Five electrons on a sphere

Five electrons move on a continuous sphere of radius R = 0.3 bohr. In units of R and ħ²/mR², and with angular momenta l, H = Σ½lᵢ² + ΣV over ten pairs, with V = 0.3/r along the chord r. E is the lowest level of symmetry ⁴S°.

Bounds are rounded outwards (lower ones down, upper ones up); a tiny safety margin can shift even round values. Gaps come from the printed numbers.

Shells l = 0, 1, 2, 3, … have energies 0, 1, 3, 6, … This symmetry first occurs in the configuration s²p³, and has 1, 1, 1, 2, 3, 4, 1, … multiplets at kinetic energies 3, 6, 7, 9, 10, 11, 12, … So r ≤ 2 gives E ≥ 3 + 10 × 0.15 = 4.5.

In Legendre polynomials 1/r = ΣPₖ and r = 4/3 − (4/5)P₁ − (4/21)P₂ − … By exchange symmetry and angular momentum J, that state and the first of some other symmetries have these numbers of pairs.
pair | J | ⟨1/r⟩ = ⟨P₀⟩ + ⟨P₁⟩ + … | ⟨r⟩ | ⁴S° | ²P° | ²D° | ²Sᵉ
s², symmetric | 0 | 1 | 4/3 | 1 | 1 | 1 | 0
sp, antisymmetric | 1 | 1 − 1/3 = 2/3 | 8/5 | 9/2 | 9/2 | 9/2 | 3
sp, symmetric | 1 | 1 + 1/3 = 4/3 | 16/15 | 3/2 | 3/2 | 3/2 | 1
p², antisymmetric | 1 | 1 + 0 − 1/5 = 4/5 | 48/35 | 3 | 3/2 | 3/2 | 3
p², symmetric | 0 | 1 + 0 + 2/5 = 7/5 | 44/35 | 0 | 2/3 | 0 | 4/3
p², symmetric | 2 | 1 + 0 + 1/25 = 26/25 | 232/175 | 0 | 5/6 | 3/2 | 5/3
For ⁴S°, first order is 3 + 0.3 × (1.0000 + 3.0000 + 2.0000 + 2.4000), so E ≤ 5.521. Bazley's V ≥ Π(ΠV⁻¹Π)⁻¹Π, with Π projecting on this configuration, puts 1/⟨r⟩ for ⟨1/r⟩, giving 3 + 0.3 × (0.7500 + 2.8125 + 1.4063 + 2.1875) ≈ 5.147. The untouched levels start at 6, so E ≥ 5.146.

Projecting V + c on all products under a kinetic cut leaves the others above cut − 10c. For example 1/(V + 1.5) ≈ 0.565 − 0.0713P₁ − 0.0547P₂ − 0.0437P₃ − … Against Rayleigh–Ritz there, relative to the Coulomb shift 2.49:
cut | multiplets | c | lower | upper | gap | time
7 | 2 | 0.1 | 5.314 | 5.502 | 7.6% | 50 ms
10 | 5 | 0.4 | 5.384 | 5.495 | 4.5% | 0.11 s
13 | 13 | 0.7 | 5.414 | 5.489 | 3.0% | 0.22 s
16 | 28 | 1 | 5.427 | 5.488 | 2.4% | 0.63 s
21 | 69 | 1.5 | 5.440 | 5.486 | 1.8% | 2.6 s
At the last cut c = 0 would give 5.406. Altogether 5.440 ≤ E ≤ 5.486. In the trial state's main configurations, the projected (and trial) state has weight 0.994 (0.992) in s²p³ and 0.004 (0.006) in sp³d, and its pairs average P₁ ≈ −0.115 (−0.116), P₂ ≈ −0.065 (−0.066) and P₃ ≈ 0.0001 (−0.001).

The same method encloses those other symmetries' lowest levels.
symmetry | first in | first order | lowest level | against E
²P° | s²p³ | 3 + 0.3 × (1.0000 + 3.0000 + 2.0000 + 1.2000 + 0.9333 + 0.8667) ≈ 5.700 | [5.554, 5.652] | 0.068 to 0.212 above
²D° | s²p³ | 3 + 0.3 × (1.0000 + 3.0000 + 2.0000 + 1.2000 + 1.5600) ≈ 5.628 | [5.506, 5.586] | 0.020 to 0.146 above
²Sᵉ | sp⁴ | 4 + 0.3 × (2.0000 + 1.3333 + 2.4000 + 1.8667 + 1.7333) ≈ 6.800 | [6.62, 6.75] | 1.134 to 1.310 above